Two strictly correlated electrons in a triple dot

In the continuous plane, the density ρ is a sum of normalized Gaussians ∝ exp(−a|r − R|²) with centres R on the z axis: weight 1 with a = 1 at z = 0, weight 0.25 with a = 4 at z = 1.5 and weight 0.75 with a = 2 at z = 5.5. At distance d the two electrons repel with 1/d. V is the least mean repulsion of any plan, a joint distribution of their positions with density ρ.

Bounds on V are rounded outwards (lower ones down, upper ones up). Percentages come from the printed numbers.

Let s be the distance from the z axis. Each electron has ⟨z⟩ = 2.25, a variance of 6.92 in z, and ⟨s²⟩ = 0.359. The mean d² is at most about 4(6.92 + 0.359), which would need a fixed centre of mass. As 1/d is falling and convex in d², V ≥ 0.185, which misses by 19% of V (in percentages, the best upper bound below stands for V). Independent electrons would repel by 0.792 (uncertified).

Putting them on opposite sides of the axis keeps ρ and maximizes d² = (z − z′)² + (s + s′)², which leaves a transport problem in the half-plane of (z, s). On a mesh, a plan that pairs cells gives an upper bound. A bilinear Kantorovich potential with u(r) + u(r′) ≤ 1/d everywhere gives V ≥ ∫ρu. Both allow for the curvature of 1/d, at most 2/d³, inside the cells, and for the density beyond the mesh.
cells | V ≥ | V ≤ | gap/V | time
18×6 | 0.2080 | 0.2297 | 9.6% | 0.2 s
30×10 | 0.2233 | 0.2280 | 2.1% | 0.5 s
48×16 | 0.22612 | 0.22738 | 0.55% | 5 s
72×24 | 0.22669 | 0.22719 | 0.22% | 41 s
108×36 | 0.226888 | 0.227113 | 0.099% | 430 s

Moving the dots, with their shapes fixed (72×24 cells):
centres | V ≥ | V ≤
0, 0.375, 1.375 | 0.5361 | 0.5379
0, 0.75, 2.75 | 0.3666 | 0.3676
0, 2.25, 8.25 | 0.1661 | 0.1665

The rest is uncertified, from the finest mesh. For an electron at a given z, the table has the density per unit length, the mean number to its left, its partner's mean position and distance, u on and off the axis, and half the Hartree potential on the axis, which an independent partner would give. Only the potentials' slopes are comparable.
z | per length | number to the left | partner's z | distance | u, s = 0 | u, s = 0.5 | ½v_H
−1 | 0.21 | 0.08 | 1.7 | 2.8 | 0.150 | 0.142 | 0.68
0 | 0.56 | 0.50 | 4.9 | 5.2 | 0.206 | 0.204 | 1.04
1 | 0.31 | 0.94 | 4.9 | 4.8 | 0.241 | 0.239 | 0.94
2 | 0.11 | 1.23 | −0.7 | 2.9 | 0.182 | 0.168 | 0.67
3 | 0.0001 | 1.25 | −0.7 | 3.8 | 0.085 | 0.079 | 0.41
4 | 0.01 | 1.25 | −0.6 | 4.8 | 0.030 | 0.027 | 0.45
5 | 0.36 | 1.37 | −0.3 | 5.4 | −0.007 | −0.009 | 0.88
6 | 0.36 | 1.88 | 0.9 | 5.2 | −0.042 | −0.043 | 0.86

The plan has a correlation coefficient of −0.60 along the axis and −0.89 across it. Its mean d² is 23.5, against the limit of 29.1, and d has mean 4.73 and spread 1.1. With 0.86 electrons below z = 0.75, both lie on one side of it with probability 0.17; the least possible is 0.14, and independence gives 0.51.